Boundary terms in a cluster bound for the periodic Anderson model on the checkerboard lattice at n = 8/3

Spin-½ electrons move on an infinite two-dimensional lattice with sites A and B in each cell. Each site i also has a second orbital, labelled i′. Each cell's bonds, with the far end's cell offset in brackets, are of two types:
  α (sides): A–B, A–B(1,0), B–A(0,1), A–B(1,−1), with t = 1
  β (diagonals): A–A(1,0), B–B(0,1), with t = 0.5
Each site has six bonds.

  H = −Σ_bonds t T_ij + Σ_sites [U₂ d_i′ + ε′ n_i′ − v T_ii′],

with T_ij = Σ_σ (c†_iσ c_jσ + h.c.), n_i = n_i↑ + n_i↓ and d_i = n_i↑ n_i↓. Here U₂ = 4, ε′ = −1 and v = 0.75. There are n = 8/3 electrons per site, or 16/3 per cell, and e is the ground-state energy per site.

Take the cluster A01 B10 A11, with sites numbered 1 to 3 in that order. Sites are named by position, so B10 is site B of cell (1,0). Which equalities between the means of equivalent operators raise its lower bound on e most, once the weights of H's own terms are optimized?

Bounds are rounded outwards (lower ones down, upper ones up). Gaps and percentages come from the printed numbers.

Averaging a ground state over the lattice's symmetries keeps its energy and gives equivalent terms equal means. All sites are equivalent. So if a cluster operator h has the same total coefficient, for each type of term, as one cell of H − μ Σ (n_i + n_i′), then 2e − (16/3)μ = ⟨h⟩, which is at least the lowest level λ of h over all sectors of particle number and Sᶻ. Each bound has its own best μ, and a cluster's means refer to a mixture of the lowest states of h with the right density. The cluster has the bonds α 12 23, β 13. Equal weights give
  h = −0.5(T_11′ + T_22′ + T_33′) − 2(T_12 + T_23) − T_13 + (8/3)(d_1′ + d_2′ + d_3′) − (2/3)(n_1′ + n_2′ + n_3′) − μ[(2/3)(n_1 + n_1′ + n_2 + n_2′ + n_3 + n_3′)],
and e ≥ −2.7616 at μ ≈ 2.50. The largest sector has 400 states. Some of the means that should agree are (uncertified)
  d_1′ 0.144, d_2′ 0.596;
  n_1′ 1.136, n_2′ 1.588;
  T_11′ 0.710, T_22′ 1.146;
  n_1 1.551, n_2 1.038.
The optimized weights, at μ = 2.83, round to
  h = −0.93(T_11′ + T_33′)/2 − 0.57 T_22′ − 4(T_12 + T_23)/2 − T_13 + 4.34(d_1′ + d_3′)/2 + 3.66 d_2′ − 4.5(n_1′ + n_3′)/2 − 3.16 n_2′ − 2.98(n_1 + n_3)/2 − 2.68 n_2.
With 0, 1, 2, … electrons the lowest levels are about 0.00, −5.52, −11.03, −14.14, −16.50, −18.75, −19.68, −20.24, −20.335, −20.299, −20.10, −19.48, −18.64. The proved minimum gives e ≥ [−20.3354 + 2.83 × 16/3]/2 ≥ −2.6211. A separate certificate, not shown, has less rounded coefficients, and its own minimum over all particle numbers gives −2.6198.

Upper bounds come from trial states. Uncorrelated sites, filled at random so as to minimize just the on-site terms, have energy about −1.4134. A Hartree–Fock state (local spins up to 0.45 per orbital, a net spin of 0.23 per site) gives e ≤ −2.0491. Separate strips holding 2/3 of the bonds, in matrix-product states of bond dimension 50, give e ≤ −1.9823. A gap is the distance from a lower bound to −2.0491, relative to the energy −1.4134 + 2.0491 = 0.6357 gained over the uncorrelated sites.

If operators F and G are equivalent in the lattice, a multiple of F − G may be added to h, and the best one forces ⟨F⟩ = ⟨G⟩. Below, operators are averaged over the permutations generated by (1 3). We write S_i for the spin at i, X_ij = Σ_σ (c†_iσ c_jσ + h.c.) n_i,−σ, Y_ij = Σ_σ (c†_iσ c_jσ + h.c.)(n_i,−σ − n_j,−σ)², S_ij = ½ c†_i σ c_j + h.c. (σ being the Pauli matrices) and R_kij = c†_k↑ c†_k↓ (c_i↓ c_j↑ + c_j↓ c_i↑) + h.c. For the five types of operator whose means disagree most, among simple ones on up to three orbitals, imposing just the most violated relation gives
  n_1 T_1′2 − n_2 T_12′, with mean 0.458: e ≥ −2.5480;
  n_2′ T_1′2 − n_1′ T_12′, with mean 0.435: e ≥ −2.5567;
  T_1′2 − T_12′, with mean 0.357: e ≥ −2.5357;
  X_1′2 − X_2′1, with mean 0.315: e ≥ −2.5430;
  X_21′ − X_12′, with mean 0.217: e ≥ −2.5566.
Each step below makes such trials and keeps the best, reoptimizing all coefficients. An arrow is a translation, and ~ another symmetry.
step | F | G | their sites | ⟨F⟩, ⟨G⟩ before | both after | lower bound | its rise as a share of the starting gap
1 | T_1′2 | T_12′ | A01 B10 ~ A01 B10 | −0.336, −0.693 | −0.535 | −2.5357 | 15%
2 | S_2′·S_12 | S_1′·S_12 | B10 A01 ~ A01 B10 | 0.228, 0.172 | 0.207 | −2.5294 | 1.1%
3 | R_212′ | R_11′2 | B10 A01 ~ A01 B10 | 0.275, 0.225 | 0.262 | −2.5262 | 0.6%
4 | n_1 S_2·S_2′ | n_2 S_1·S_1′ | A01 B10 ~ B10 A01 | −0.237, −0.286 | −0.236 | −2.5251 | 0.2%
5 | n_2 d_2′ | n_1 d_1′ | B10 ~ A01 | 0.289, 0.268 | 0.287 | −2.5243 | 0.1%
6 | X_1′2 | X_2′1 | A01 B10 ~ B10 A01 | −0.415, −0.428 | −0.422 | −2.5227 | 0.3%
7 | n_1′ S_1·S_2′ | n_2′ S_1′·S_2 | A01 B10 ~ B10 A01 | −0.039, −0.057 | −0.056 | −2.5223 | 0.1%
8 | X_21′ | X_12′ | B10 A01 ~ A01 B10 | −0.360, −0.372 | −0.362 | −2.5220 | 0.1%
9 | Y_22′ | Y_11′ | B10 ~ A01 | 0.473, 0.459 | 0.473 | −2.5219 | 0.02%

Optimizing the weights of H's terms imposes 4 relations and gives −2.6198. Whole families (on any orbitals, primed or not), with P_ij = c†_i↑ c†_i↓ c_j↓ c_j↑ + h.c., add to that:
family | more relations | lower bound | share of that gap closed
+ X_ij | 6 | −2.5352 | 15%
+ T_ij | 1 | −2.5357 | 15%
+ n_k T_ij | 6 | −2.5424 | 14%
+ S_k·S_ij | 6 | −2.5431 | 13%
+ R_kij | 6 | −2.5556 | 11%
+ n_k S_i·S_j | 6 | −2.5624 | 10%
+ d_k S_i·S_j | 6 | −2.5636 | 10%
+ d_k T_ij | 6 | −2.5645 | 10%
+ S_i·S_j | 2 | −2.5718 | 8.4%
+ Y_ij | 2 | −2.5770 | 7.5%
+ n_i d_j | 6 | −2.6018 | 3.2%
+ d_i d_j | 2 | −2.6031 | 2.9%
+ n_i n_j | 2 | −2.6039 | 2.8%
+ n_k n_i n_j | 2 | −2.6055 | 2.5%
+ P_ij | 2 | −2.6160 | 0.7%
+ d_i | 1 | −2.6189 | 0.2%
+ the families on up to two orbitals together | 24 | −2.5266 | 16%
+ the families on up to three orbitals together | 62 | −2.5203 | 17%
The first eight families' largest mismatches at the optimized weights are X_1′2 −0.263 against X_2′1 −0.578; T_1′2 −0.336 against T_12′ −0.693; n_1 T_1′2 −0.655 against n_2 T_12′ −1.113; S_2′·S_12 0.281 against S_1′·S_12 0.104; R_21′2′ −0.109 against R_11′2′ −0.258; n_1 S_1′·S_2 −0.034 against n_2 S_1·S_2′ −0.189; d_1 S_1′·S_2 −0.022 against d_2 S_1·S_2′ −0.096; d_1 T_1′2 −0.284 against d_2 T_12′ −0.417.
The last row took 2 s from a warm start, and the nine chosen relations reach 98% of its gain over their starting point.

The gap 0.4712 of the best bound splits among the terms of H by the difference of their uncertified means:
term | coefficient per site | mean in the bound | in the best trial state | part of the gap
d_i′ | 4 | 0.297 | 0.084 | −0.852
n_i′ | −1 | 1.286 | 1.071 | 0.215
T_ii′ | −0.75 | 0.964 | 0.576 | 0.291
T_ij on α bonds | −2 | 0.829 | 0.503 | 0.652
T_ij on β bonds | −0.5 | 0.080 | −0.249 | 0.165

Result: −2.5203 ≤ e ≤ −2.0491, a gap of 74%. The lower bound comes from adding the families on up to three orbitals together, by a separate certificate that is not shown.